Frustrating spins 1/2 and 1 on a polyhedron of 10 triangles and 3 quadrilaterals

Sites 1, 3, 4, 5 have spin s = 1/2; sites 2, 6…10 have spin s = 1. H = Σ J Sᵢ·Sⱼ over 21 bonds:
J = 1 on 1–4, 2–4, 2–7, 2–10, 3–4, 4–5, 4–6, 4–9, 6–7, 6–8, 8–9, 9–10
J = x on 1–2, 1–9, 2–3, 3–6, 5–6, 5–9, 7–8, 7–10, 8–10
As x rises from 0, bound the first point x* at which the ground state's total spin changes.

Bounds are rounded outwards (lower ones down, upper ones up), and the intercepts and slopes of the states' lines are rounded up. Percentages come from the printed bounds.

Write H = A + xB. For x ≤ 0, Lieb–Mattis applies to the sublattices {1,2,3,5,6,9} and {4,7,8,10}, of spins 3×1/2 + 3×1 = 9/2 and 1/2 + 3×1 = 7/2, so S = 1. Let E be the lowest energy with S = 1, and F that of the other 8 sectors. Certified diagonalization (0.3 s) gives, at x = 0:
S | multiplets | energy ≥ | slope ⟨B⟩ ≤
0 | 178 | −10.536 | 3.619
1 | 450 | −10.929 | 4.929
2 | 530 | −10.376 | 4.108
3 | 435 | −9.185 | 4.102
4 | 267 | −7.260 | 4.457
The 4 sectors left out have energy ≥ −4.622.

Split B into solvable pieces, with S(…) summing spins:
  S₁·S(2,9) ≥ −(1/2)×(2 + 1) = −1.5; likewise S₃·S(2,6) and S₅·S(6,9)
  0.5 S(7,8,10)² ≥ 0
Subtract the squares' s(s+1) terms, 1.5×2 = 3. So B ≥ −3×1.5 − 3 = −7.5. By Weyl, F ≥ −10.536 − 7.5x while E's state at x = 0 gives E ≤ −10.928 + 4.929x, so x* ≥ 0.392/12.429 ≥ 0.0315.

E and F are concave, so they lie above their chords and below their states' lines ⟨A⟩ + x⟨B⟩. The spin holds while one of E's lines is under F's chords, and has changed once one of F's lines is under E's chords. A coarse scan first finds the spin changed at x = 0.5, so start there.
x = 0.5: E ≥ −9.362 with line −9.842 + 0.963x, and F ≥ −9.482 (S = 2) with line −9.363 − 0.236x.
  −10.928 + 4.929x minus F's chord is −0.392 at 0 and 1.0185 at 0.5, so x* ≥ 0.5×0.392/1.4105 ≥ 0.13.
  −9.363 − 0.236x minus E's chord is 1.566 at 0 and −0.119 at 0.5, so x* ≤ 0.5×1.566/1.685 ≤ 0.47.
x = 0.3: E ≥ −9.714 with line −10.533 + 2.733x, and F ≥ −9.553 (S = 2) with line −9.892 + 1.135x.
  [0, 0.3] is safe: at worst, where two of E's lines meet at 0.395/2.196, −10.041 < −9.947.
  −10.533 + 2.733x minus F's chord is −0.1601 at 0.3 and 0.3155 at 0.5, so x* ≥ 0.3 + 0.2×0.1601/0.4756 ≥ 0.367.
  −9.363 − 0.236x minus E's chord is 0.2802 at 0.3 and −0.119 at 0.5, so x* ≤ 0.3 + 0.2×0.2802/0.3992 ≤ 0.441.
x = 0.4: E ≥ −9.494 with line −10.18 + 1.719x, and F ≥ −9.484 (S = 2) with line −9.604 + 0.303x.
  [0.3, 0.4] is safe: at worst, at 0.4, −9.492 < −9.484.
  −10.18 + 1.719x minus F's chord is −0.0084 at 0.4 and 0.1615 at 0.5, so x* ≥ 0.4 + 0.1×0.0084/0.1699 ≥ 0.4049.
  −9.604 + 0.303x minus E's chord is 0.0112 at 0.4 and −0.0905 at 0.5, so x* ≤ 0.4 + 0.1×0.0112/0.1017 ≤ 0.4111.
x = 0.415: E ≥ −9.4684 with line −10.1272 + 1.5878x, and F ≥ −9.4795 (S = 2) with line −9.5648 + 0.2059x.
  −10.1272 + 1.5878x minus F's chord is −0.00808 at 0.4 and 0.011237 at 0.415, so x* ≥ 0.4 + 0.015×0.00808/0.019317 ≥ 0.4062.
  −9.5648 + 0.2059x minus E's chord is 0.01156 at 0.4 and −0.0109515 at 0.415, so x* ≤ 0.4 + 0.015×0.01156/0.0225115 ≤ 0.4078.
x = 0.407: E ≥ −9.4814 with line −10.1555 + 1.6566x, and F ≥ −9.4814 (S = 2) with line −9.5857 + 0.2567x.
  −10.1555 + 1.6566x minus F's chord is −0.00886 at 0.4 and 0.0001362 at 0.407, so x* ≥ 0.4 + 0.007×0.00886/0.0089962 ≥ 0.4068.
  −9.5857 + 0.2567x minus E's chord is 0.0001769 at 0.407 and −0.0107695 at 0.415, so x* ≤ 0.407 + 0.008×0.0001769/0.0109464 ≤ 0.4072.

So 0.4068 ≤ x* ≤ 0.4072. The width is 0.098% of the lower end, and Weyl's bound reached 7.7% of that end. To first order in x, S = 0 would cross at (−10.536 + 10.929)/(4.929 − 3.619) ≈ 0.300. Classical spins start to cant near 0.167. Further diagonalization finds a ground state with S = 2 at x = 0.408 and 0.5; S = 1 at x = 1; S = 0 at x = 1.5 and 2; S = 1 at x = 3, 5 and 10.